The one-dimensional soft-Coulomb model of [He–He–H]²⁺

Three electrons on a continuous line repel by w(r) = 1/√(r² + 0.25), in atomic units. Fixed nuclei of charges 2, 2 and 1 at x = −2, 0 and 2 attract each with v(x) = −2/√((x + 2)² + 0.25) − 2/√(x² + 0.25) − 1/√((x − 2)² + 0.25). E is the lowest doublet, and E′ the lowest quartet. Nuclear repulsion is not included.

Bounds, including those on v and orbital energies, are rounded outwards (lower ones down, upper ones up). Gaps come from the printed numbers.

Cutting the line at ±8 with Neumann conditions can only lower E, and v ≥ −0.682 outside. With one, two or three electrons out there, their repulsion dropped and the rest bounded as below, the energy is at least −7.813 − 0.682 = −8.495, −4.364 − 2 × 0.682 = −5.728 or −3 × 0.682 = −2.046. So a lower bound for |x| < 8 holds on the whole line, up to −8.495.

At the nuclei, v(−2) = −4 − 2/√4.25 − 1/√16.25 = −5.218, v(0) = −2/√4.25 − 4 − 1/√4.25 = −5.455 and v(2) = −2/√16.25 − 2/√4.25 − 2 = −3.466. Inside the cuts, orbitals 1 to 4 have energies of at least −4.364, −3.813, −2.792, −2.158. Dropping w gives E ≥ −2 × 4.364 − 3.813 = −12.541.

A preliminary trial state gives E ≤ −10.13. Bazley's inequality w ≥ P[P(w + c)⁻¹P]⁻¹P − c holds for any projection P and shift c > 0. If P keeps the orbital products with energy under the cutoff −10.13 + 3c, all others stay at or above −10.13, and a finite matrix gives the bound. Projected singly, the pairs in the orbitals (1,1,2), even or odd under exchange, would trade means for harmonic means:
pair | number | ⟨w⟩ | 1/⟨1/(w + 0.3)⟩ − 0.3
(1,1) even | 1 | 1.109 | 0.913
(1,2) odd | 1.5 | 0.902 − 0.324 ≈ 0.578 | 0.525
(1,2) even | 0.5 | 0.902 + 0.324 ≈ 1.226 | 1.029
First order is about −12.541 + 1.109 + 1.5 × 0.578 + 0.5 × 1.226 ≈ −9.952. The cutoff −9.23 keeps 23 doublets and gives −10.187. The best trial state's main configurations in the first eight orbitals have these uncertified weights.
orbitals | energy | in that matrix's lowest state | in the best trial state
(1,1,2) | −2 × 4.364 − 3.813 = −12.541 | 0.8913 | 0.8664
(1,2,3) | −4.364 − 3.813 − 2.792 = −10.969 | 0.0630 | 0.0734
(1,1,4) | −2 × 4.364 − 2.158 = −10.886 | 0.0212 | 0.0253
(1,1,3) | −2 × 4.364 − 2.792 = −11.520 | 0.0112 | 0.0156
(1,2,2) | −4.364 − 2 × 3.813 = −11.990 | 0.0045 | 0.0045
(1,2,4) | −4.364 − 3.813 − 2.158 = −10.335 | 0.0018 | 0.0021
(2,2,3) | −2 × 3.813 − 2.792 = −10.418 | 0.0013 | 0.0020
all others | – | 0.0057 | 0.0107

Rayleigh–Ritz with walls at ±8 gives upper bounds, and gaps are relative to w's effect, 2.41.
c | cutoff | Neumann states | lower | upper | gap | time
0.3 | −9.23 | 23 | −10.187 | −10.119 | 2.8% | 0.11 s
1 | −7.13 | 90 | −10.152 | −10.130 | 0.91% | 0.14 s
2 | −4.13 | 373 | −10.1412 | −10.1349 | 0.26% | 0.30 s
3 | −1.13 | 951 | −10.1385 | −10.1359 | 0.11% | 1.1 s
So −10.1385 ≤ E ≤ −10.1359. Removing electrons in turn (the least spin is lowest, by Lieb–Mattis) leaves [He–He–H]³⁺ in [−7.81293, −7.81292], costing 2.32297 to 2.32558, then [He–He–H]⁴⁺ in [−4.36319, −4.36318], costing 3.44973 to 3.44975.

The same method encloses the other state.
state | bound without w (inside the cuts) | main orbitals and weight | lower | upper | minus E
lowest quartet | −10.969 | (1,2,3), 90% | −9.46373 | −9.46354 | [0.67217, 0.67496]

Moving the three nuclei gives:
spacings | nuclear repulsion | that plus E | E′ − E
1, 1 | 6w(1) + 2w(2) = 6.3367 | [−6.4501, −6.4455] | [1.9175, 1.9254]
1.5, 1.5 | 6w(1.5) + 2w(3) = 4.4523 | [−6.7728, −6.7653] | [1.1088, 1.1182]
2, 2 | 6w(2) + 2w(4) = 3.40657 | [−6.7320, −6.7293] | [0.67217, 0.67496]
2.5, 2.5 | 6w(2.5) + 2w(5) = 2.7514 | [−6.6801, −6.6740] | [0.47519, 0.48159]
3.5, 3.5 | 6w(3.5) + 2w(7) = 1.9820 | [−6.639, −6.626] | [0.33842, 0.35153]
So along this path the total has a local minimum between (1, 1) and (2, 2).